Lower bounds from smaller clusters, for d d d̄ μ⁻

Four point charges move in continuous three-dimensional space, with H = Σ pᵢ²/2mᵢ + Σᵢ<ⱼ qᵢqⱼ/rᵢⱼ and ħ = 1. Particles 1 to 4 are d, d, d̄, μ⁻, with charges +1, +1, −1, −1 and masses 17.75, 17.75, 17.75, 1 in muon masses, so that energies are in muonic hartree. Only Coulomb forces act, and nothing decays. E is the bottom of the spectrum, at zero total momentum, with identical particles symmetric in space. Labels such as 13 name groups of particles. Bound E by splitting H.

Bounds are rounded outwards (lower ones down, upper ones up), with the hydrogen molecules' inverse masses and each ν in the sums over pairs rounded down. Gaps, and percentages of them, come from the printed numbers.

If H is split into pieces, E is at least the sum of their ground energies. An attraction −g/r with kinetic energy νk²/2, where the momentum k is conjugate to the separation, has the ground energy −g²/(2ν). An isolated pair has ν = 1/mᵢ + 1/mⱼ:
attracting pairs | g | ν | energy alone
13, 23 | 1 | 1/17.75 + 1/17.75 | −4.438
14, 24 | 1 | 1/17.75 + 1 | −0.4733

Drop the repulsions (12, 34) and divide each particle's kinetic energy equally among its attractions. Rounded down, the pairs get ν₁₃ = ν₂₃ = 0.05633; ν₁₄ = ν₂₄ = 0.5281, so E ≥ −½[2 × 1/0.05633 + 2 × 1/0.5281] ≥ −19.647. Better, particle 1 gives all to 13; 2 gives all to 23; 3 gives 0.5 to 13 and 0.5 to 23; 4 gives 0.5 to 14 and 0.5 to 24. Then ν₁₃ = ν₂₃ = 0.08450; ν₁₄ = ν₂₄ = 0.5, and E ≥ −½[2 × 1/0.08450 + 2 × 1/0.5] ≥ −13.835.

At zero total momentum p₁ can be eliminated, and any combination Σcₙpₙ with cⱼ − cᵢ = 1 (and c₁ = 0) is conjugate to the separation of i and j. A semidefinite program picks
k₁₃ = 0.73p₂ + p₃ + 0.53p₄, ν₁₃ = 0.1044
k₁₄ = 0.03p₂ + 0.02p₃ + p₄, ν₁₄ = 0.524
k₂₃ = −0.73p₂ + 0.27p₃ − 0.2p₄, ν₂₃ = 0.1044
k₂₄ = −0.03p₂ − 0.01p₃ + 0.97p₄, ν₂₄ = 0.524
To three decimals, Σνk² is 0.112p₂² + 0.112p₃² + 1.051p₄² + 0.112p₂·p₃ + 0.112p₂·p₄ + 0.11p₃·p₄, and twice the kinetic energy is 0.113p₂² + 0.113p₃² + 1.056p₄² + 0.113p₂·p₃ + 0.113p₂·p₄ + 0.113p₃·p₄. Unrounded, the latter minus the former is positive semidefinite. So E ≥ −½[2 × 1/0.1044 + 2 × 1/0.524] ≥ −11.487.

A triple can also keep part of a repulsion. Each takes a positive part of the kinetic form, which fixes its three ν (rounded here, with their shares of the isolated values; the rest of each is spent in triples that lack that pair). Its energy is at least inf (hφ)/φ for its Hamiltonian h and any φ > 0 (Barta). Here log φ is a polynomial of 255 terms in compactified distances, and Bernstein expansions verify the infimum. With optimized shares:
134 (and likewise 234): potential −0.14/r₁₃ − 0.73/r₁₄ + 0.5/r₃₄, with ν₁₃ = 0.01744 (15%), ν₁₄ = 0.40720 (39%), ν₃₄ = 0.30512 (29%). Its pair 14 alone would have −0.6543, and the triple is above −0.6800.
123: potential −0.86/r₁₃ − 0.86/r₂₃ + 0.93/r₁₂, with ν₁₃ = 0.09512 (84%), ν₂₃ = 0.09512 (84%), ν₁₂ = 0.07588 (67%). Its pair 13 alone would have −3.888, and the triple is above −3.9464.
124: potential −0.27/r₁₄ − 0.27/r₂₄ + 0.07/r₁₂, with ν₁₄ = 0.3329 (32%), ν₂₄ = 0.3329 (32%), ν₁₂ < 0.0001. Its pair 14 alone would have −0.1095, and the triple is above −0.2731.
So E ≥ −2 × 0.6800 − 3.9464 − 0.2731 ≥ −5.580.

Alternatively, keep all six forces. At each distance R of its nuclei, a hydrogen molecule's electrons lie above the clamped curve W(R), which includes 1/R and is bounded below separately. Let −ε(s) be the resulting lower bound on the nuclear motion sk²/2 + W, so that ε(0) = 1.1746. Let 3 and 4 play the molecule's electrons, with an inverse mass of at least a = 0.05633, and keep only the relative motion of 1 and 2, whose inverse masses, rounded down, add up to ν = 0.11266. Scaling gives s = ν/a ≥ 2, and E ≥ −ε/a = −1.0118/0.05633 ≥ −17.963. Better, give a share θ of the whole potential to this molecule, with a = 0.05633, and the rest to a second, of opposite charges, in which 1 and 2 play the electrons, with inverse mass b = 0.0552. What is left lets the nuclei vibrate with s = (0.11266 − 2b)/a ≥ 0.04 and (1.05633 − 2a)/b ≥ 17. So E ≥ −1.1181θ²/a − 1.0118(1 − θ)²/b, whose maximum, near θ = 0.480, is at least −9.530. The value ε = 1.0118 isn't set by the well, but is all that is proved about W beyond R = 170.

From above, 200 correlated Gaussians give E ≤ −5.128, in ball arithmetic. Relative to that energy:
pieces | E ≥ | gap | seconds
pairs, equal shares | −19.647 | 283% | –
pairs, tuned shares | −13.835 | 170% | –
pairs, mixed momenta | −11.487 | 124% | 0.02
triples | −5.580 | 8.8% | 62
one hydrogen molecule | −17.963 | 250% | –
two hydrogen molecules | −9.530 | 86% | –
Thus −5.580 ≤ E ≤ −5.128, from the row for triples. Triples close 93% of the gap that pairs leave.

The rest is uncertified. The triples' own trial energies add up to −5.478, so up to about 23% of their gap comes from bounding them, and the rest from the splitting. With the repulsions dropped, the best triples would give about −11.2. In the Gaussian state the repulsion is 2.78 (12) and 0.890 (34), or 58% of the pairs' gap of 6.359. Each triple's mean in that state exceeds its bound. The last column is the loss, relative to |E|, of the best splitting without that triple and its copies.
triple | mean | excess, over all copies | loss without it
134 (×2) | −0.5449 | 0.2702 | 18%
123 | −3.8884 | 0.0580 | 81%
124 | −0.1505 | 0.1226 | 2.1%

The relaxations' optimal ⟨1/r⟩, beside the Gaussian state's:
pairs | coupling | pairs' optimum | triples' optimum | Gaussians
12 | +1 | dropped | 1.2 | 2.78
13, 23 | −1 | 9.58 | 5.2 | 6.05
14, 24 | −1 | 1.91 | 1.1 | 0.920
34 | +1 | dropped | 0.48 | 0.890